Weighted cluster bounds for the pair-hopping model on a chain with four-rings, hexagons and four sites per cell at n = 3/4

Spin-½ electrons move on an infinite one-dimensional lattice with sites A, B, C and D in each cell. Each cell's bonds, with the far end's cell offset in brackets, are of five types:
  α: A–D, B–C
  β: B–D
  γ: A–C(1)
  δ: C–A(1)
  ζ: D–B(1)
Each site has three bonds.

  H = Σ_bonds [−t T_ij − W P_ij],

with T_ij = Σ_σ (c†_iσ c_jσ + h.c.), n_i = n_i↑ + n_i↓ and P_ij = c†_i↑ c†_i↓ c_j↓ c_j↑ + h.c. Here t = 1 and W = −1. There are n = 3/4 electrons per site, or 3 per cell, and e is the ground-state energy per site. How well do clusters of 2 to 8 sites bound e from below?

Bounds are rounded outwards (lower ones down, upper ones up), and levels are rounded down unless marked “about”. Unless stated otherwise, gaps and percentages come from the printed numbers.

Single bonds. Sharing each site's terms equally among its bonds writes H − μ Σ n_i, with μ = −1.7, as a sum of two-site operators h.
  α, 2 per cell (1 = A, 2 = D): h = −T_12 + P_12 + (17/30)(n_1 + n_2). With N = 0 to 4 electrons the lowest levels are 0, −13/30, 49/30 − 0.5√17 ≥ −0.4283, 0.7 and 34/15.
  β, 1 per cell (1 = B, 2 = D): the same h as α.
  γ, 1 per cell (1 = A, 2 = C): the same h as α.
  δ, 1 per cell (1 = C, 2 = A): the same h as α.
  ζ, 1 per cell (1 = D, 2 = B): the same h as α.
A cell has ⟨Σ n_i⟩ = 3, so e ≥ [2 × (−0.4334) − 0.4334 − 0.4334 − 0.4334 − 0.4334 − 1.7 × 3]/4 = −1.9251.

Upper bounds come from trial states. Uncorrelated sites, filled at random, have energy 0. A Hartree–Fock state with no appreciable local spins and about equal densities on equivalent sites gives e ≤ −1.2165. Matrix-product states of bond dimension 16, 40 and 100 give e ≤ −1.1546, −1.2190 and −1.2447. A gap is the distance from a lower bound to −1.2447, relative to the energy 1.2447 gained over the uncorrelated sites.

Anderson's clusters. Averaging a ground state over the lattice's symmetries keeps its energy and gives equivalent terms equal means. The equivalent sites are A ~ C and B ~ D. So if a cluster operator h has the same total coefficient, for each type of term, as one cell of H − μ Σ n_i, then 4e − 3μ = ⟨h⟩, which is at least the lowest level λ of h over all sectors of particle number and Sᶻ. Each bound has its own best μ, and a cluster's means refer to a mixture of the lowest states of h with the right density. Several clusters (I, II, …) may share h, and then their λ add. In equal sharing, each of them counts once for every symmetric copy that it has per cell. The table gives the lower bound on e when each total is shared equally, and when the shares are optimized. Sites are named by position, so B1 is site B of cell 1.
row | sites | shape | bonds | largest sector | equal weights | optimized | gap | seconds
(a) | A0 B0 D0; A0 C1 A2; A0 D0 B1 | path; path; path | 1α 1β; 1γ 1δ; 1α 1ζ | 9 | −1.8537 | −1.7906 | 44% | 0.1
(b) | A0 B0 D0 B1; A0 B1 C1 A2 | star; star | 1α 1β 1ζ; 1α 1γ 1δ | 36 | −1.6097 | −1.5544 | 25% | 0.2
(c) | A0 B0 D0 B1 C1; A0 D0 B1 C1 A2 | 4-ring, one dangling site; 4-ring, one dangling site | 2α 1β 1γ 1ζ; 2α 1γ 1δ 1ζ | 100 | −1.5589 | −1.4506 | 17% | 0.5
(d) | A0 D0 B1 C1 D1 A2 | 4-ring, two dangling sites | 2α 1β 1γ 1δ 1ζ | 400 | −1.4545 | −1.3934 | 12% | 0.4
(e) | A0 D0 A1 B1 C1 D1 A2 | 4-ring, three dangling sites | 3α 1β 1γ 1δ 1ζ | 1225 | −1.4921 | −1.3918 | 12% | 2
(f) | A0 B0 D0 B1 C1 D1 A2 | 4-ring, three dangling sites | 2α 2β 1γ 1δ 1ζ | 1225 | −1.4503 | −1.3793 | 11% | 1
(g) | C0 A1 B1 D1 B2 C2 D2 A3 | 4-ring, four dangling sites | 2α 2β 1γ 2δ 1ζ | 4900 | −1.4210 | −1.3621 | 9.4% | 8
With equal weights (e) loses to some smaller cluster. Optimized, (d) with 6 sites beats every equal-weight row.

Number the sites as listed, from 1. Row (a) has bonds α 13, β 23 in I, γ 12, δ 23 in II and α 12, ζ 23 in III. Its optimized weights, at μ = −0.49, round to
  h on I = −T_13 − T_23 + P_13 + P_23 + 0.09 n_1 − 0.02 n_2 + 0.51 n_3.
  h on II = −T_12 − T_23 + P_12 + P_23 + 0.05 n_1 + 0.71 n_2 + 0.04 n_3.
  h on III = −T_12 − T_23 + P_12 + P_23 + 0.09 n_1 + 0.51 n_2 − 0.02 n_3.
With 0, 1, 2, … electrons the lowest levels are about 0.00, −1.16, −1.953, −1.87, −1.955, −0.55, 1.16 on I; 0.00, −1.08, −1.785, −1.70, −1.791, −0.23, 1.60 on II; 0.00, −1.16, −1.953, −1.87, −1.955, −0.55, 1.16 on III. The proved minima give e ≥ [−1.9549 − 1.7908 − 1.9549 − 0.49 × 3]/4 ≥ −1.7927. A separate certificate, not shown, has less rounded coefficients, and its own minima over all particle numbers give −1.7906.

Row (b) has bonds α 13, β 23, ζ 34 in I and α 23, γ 13, δ 34 in II. Its optimized weights, at μ = −0.56, round to
  h on I = −T_13 − T_23 − T_34 + P_13 + P_23 + P_34 + 0.09 n_1 + 0.09 n_2 + 0.85 n_3 + 0.09 n_4.
  h on II = −T_23 − T_13 − T_34 + P_23 + P_13 + P_34 + 0.09 n_1 + 0.85 n_3 + 0.09 n_4 + 0.09 n_2.
The levels are about 0.00, −1.30, −2.272, −2.13, −2.265, −2.01, −2.03, −0.003, 2.24 on I; 0.00, −1.30, −2.272, −2.13, −2.265, −2.01, −2.03, −0.003, 2.24 on II. The proved minima give e ≥ [−2.2723 − 2.2723 − 0.56 × 3]/4 ≥ −1.5562. A separate certificate with less rounded coefficients gives −1.5544.

Row (d) has bonds α 12 34, β 35, γ 14, δ 46, ζ 23. Its optimized weights, at μ = −0.71, round to
  h = −0.54 T_12 − 1.46 T_34 − T_35 − T_14 − T_46 − T_23 + 0.22 P_12 + 1.78 P_34 + P_35 + P_14 + P_46 + P_23 + 0.22 n_1 + 0.93 n_4 + 0.27 n_6 + 0.22 n_2 + 0.93 n_3 + 0.27 n_5.
The levels are about 0.00, −1.74, −3.10, −3.34, −3.445, −3.444, −3.404, −2.97, −2.47, −1.52, −0.12, 2.53, 5.68. The proved minimum gives e ≥ [−3.4455 − 0.71 × 3]/4 ≥ −1.3939. A separate certificate with less rounded coefficients gives −1.3934.

Row (f) has bonds α 13 45, β 23 46, γ 15, δ 57, ζ 34. In its certificate, at μ = −0.71, h is the sum over rows of the coefficient times the average of the operators.
operators | equal share | mean at equal shares (uncertified) | optimized coefficient, rounded
T_ij on α bonds, total −2:
  T_13 | 1/2 | 0.93 | −0.63
  T_45 | 1/2 | 0.79 | −1.37
T_ij on β bonds, total −1:
  T_23 | 1/2 | 0.96 | −0.29
  T_46 | 1/2 | 1.01 | −0.71
P_ij on α bonds, total 2:
  P_13 | 1/2 | −0.07 | 0.43
  P_45 | 1/2 | −0.02 | 1.57
P_ij on β bonds, total 1:
  P_23 | 1/2 | 0.004 | 0.26
  P_46 | 1/2 | 0.07 | 0.74
n_i on A and C, total 1.42:
  n_1 | 1/3 | 0.62 | 0.2
  n_5 | 1/3 | 1.10 | 0.97
  n_7 | 1/3 | 0.49 | 0.25
n_i on B and D, total 1.42:
  n_2 | 1/4 | 0.30 | 0.06
  n_3 | 1/4 | 1.13 | 0.42
  n_4 | 1/4 | 0.79 | 0.72
  n_6 | 1/4 | 0.83 | 0.22
The terms that leave no choice add −T_15 − T_57 − T_34 + P_15 + P_57 + P_34.
The levels are about 0.00, −1.67, −2.99, −3.20, −3.387, −3.387, −3.388, −3.26, −3.17, −2.72, −2.15, −1.12, 0.13, 2.69, 5.68. The proved minimum gives e ≥ [−3.3876 − 0.71 × 3]/4 = −1.3794. A separate certificate with less rounded coefficients gives −1.3793. Equal weights let ⟨n_3⟩ exceed ⟨n_2⟩ by 0.83, and the optimum brings both to about 0.76.

Reweighting (f) gains 0.0710, or 35% of its gap at equal weights. By the unrounded bounds of separate runs, reweighting only n_i gives 85% of that gain, only P_ij gives 2% and only T_ij gives 2%. Reweighting all but n_i gives 16%, all but P_ij gives 90% and all but T_ij gives 85%.

The gap 0.1346 of (f) splits among the terms of H by the difference of their uncertified means:
term | coefficient per site | mean in the bound | in the best trial state | part of the gap
T_ij on α bonds | −0.5 | 0.83116 | 0.85962 | −0.014
T_ij on β bonds | −0.25 | 1.08947 | 0.82460 | 0.066
T_ij on γ bonds | −0.25 | 0.94152 | 0.82335 | 0.030
T_ij on δ bonds | −0.25 | 1.16271 | 0.74105 | 0.105
T_ij on ζ bonds | −0.25 | 0.92235 | 0.86107 | 0.015
P_ij on α bonds | 0.5 | 0.00053 | −0.01373 | −0.007
P_ij on β bonds | 0.25 | 0.10633 | 0.03507 | −0.018
P_ij on γ bonds | 0.25 | 0.01681 | −0.01989 | −0.009
P_ij on δ bonds | 0.25 | 0.11767 | 0.01572 | −0.025
P_ij on ζ bonds | 0.25 | 0.01935 | −0.01309 | −0.008

Result: −1.3621 ≤ e ≤ −1.2447, a gap of 9.4%. The lower bound comes from row (g), by a separate certificate that is not shown. The best mean-field energy found, −1.2165, is too high by 0.0282 to 0.1456.